Six quantum particles joined as a network of 8 bonds: bounds from springs

Six distinguishable particles of mass 1, except that numbers 1 and 4 have mass 4, move in the three-dimensional continuum at zero total momentum. They are bonded along 12, 13, 14, 15, 23, 24, 34, 46, and H = Σpᵢ²/2mᵢ + Σ_bonds v(r), with ħ = 1. Bound the ground-state energy E for v = −1/r and v = r⁶.

Bounds are rounded outwards (lower ones down, upper ones up), and the constants in their formulas in the safe direction; error margins can move even an exact value by one in its last digit. Percentages come from the printed numbers.

If the kinetic energy is at least Σap², with each p conjugate to its bond, then E is at least the sum of the lowest levels e(a) of ap² + v. The naive split divides each particle's 1/2m equally among its bonds. Any springs kr²/2 on the bonds give a split that wastes nothing: if their ground state has ⟨r²⟩ = (3/2)D on a bond, then a = kD²/2 and p = Σₗ⟨rₗ·r⟩pₗ/⟨r²⟩ (optimized Hall–Post). In the tables D, a and e are rounded down in turn, and sums count each bond of a row. For k = 1 the normal modes' z = ω² solve (z − 4)(4z² − 9z + 4)(4z² − 15z + 12) = 0, and are 0.610, 1.16, 1.64, 2.59, 4, so Σω = ΣD ≈ 6.75.
bonds | naive a | D | a
12, 13, 24, 34 | 1/32 + 1/6 = 19/96 | 0.76518 | 0.29275
14 | 1/32 + 1/32 = 1/16 | 0.48507 | 0.11764
15, 46 | 1/32 + 1/2 = 17/32 | 1.10083 | 0.60591
23 | 1/6 + 1/6 = 1/3 | 0.99999 | 0.49999

For v = −1/r, scaling gives e(a) = −0.25/a. The best springs obey k ∝ 1/D^(3/2), solved by iteration (0.04 s) and rounded.
bond | naive e | e at k = 1 | tuned k | D | a | e
12 (×4) | −1.2632 | −0.8540 | 0.29 | 1.4153 | 0.2904 | −0.8609
14 | −4.0000 | −2.1252 | 1 | 0.6196 | 0.1919 | −1.3028
15 (×2) | −0.4706 | −0.4127 | 0.037 | 5.5809 | 0.5762 | −0.4339
23 | −0.7500 | −0.5001 | 0.16 | 2.1081 | 0.3555 | −0.7033
Summing over bonds gives E ≥ −10.7440 (naive), −6.8667 (k = 1) and −6.3175 (tuned k). Parabolas α + 1.54 kr²/2 that touch v lie above it, so envelope theory gives Σα + (3/2)Σω ≤ −8.4132 + 4.5178 × √1.54, and E ≤ −2.8067. A Gaussian with variances sD has ⟨H⟩ ≤ 1.1295/s − 4.9212/√s, so E ≤ −5.3603 at s = 0.211. Write it as exp(−ρ²/4s). Any function of this hyperradius ρ sees at most −0.30120∇² − 18.087/ρ in 15 dimensions, the operator that reproduces those terms, so E ≤ −5.5414. A sum of 50 Gaussians reaches −5.9690 (12 s).
Thus −6.3175 ≤ E ≤ −5.9690. Relative to the best upper bound, the three splits fall short by 80%, 15% and 5.8%, and the envelope misses by 53%. Tuning the springs closes 61% of the gap left at k = 1.

For v = r⁶, scaling gives e(a) ≥ 4.33859 a^(3/4). The best springs obey k ∝ D², solved by iteration (0.05 s) and rounded.
bond | naive e | e at k = 1 | tuned k | D | a | e
12 (×4) | 1.287 | 1.7267 | 0.69 | 0.91311 | 0.28765 | 1.7041
14 | 0.542 | 0.8714 | 0.36 | 0.66277 | 0.07906 | 0.6468
15 (×2) | 2.699 | 2.9795 | 1 | 1.10555 | 0.61112 | 2.9987
23 | 1.903 | 2.5797 | 0.98 | 1.09435 | 0.58682 | 2.9088
Summing over bonds gives E ≥ 12.991 (naive), 16.3169 (k = 1) and 16.3694 (tuned k). Parabolas α + 4.05 kr²/2 that touch v lie below it, so envelope theory gives Σα + (3/2)Σω ≥ −6.077 + 9.063 × √4.05, and E ≥ 12.161. A Gaussian with variances sD has ⟨H⟩ ≤ 2.2659/s + 771.71 s³, so E ≤ 17.082 at s = 0.177. Functions of its hyperradius see at most −0.60424∇² + 0.15928 ρ⁶ in 15 dimensions, so E ≤ 16.841. A sum of 50 Gaussians reaches 16.525 (3.1 s).
Thus 16.3694 ≤ E ≤ 16.525. Relative to the best upper bound, the three splits fall short by 21%, 1.3% and 0.94%, and the envelope misses by 26%. Tuning the springs closes 25% of the gap left at k = 1.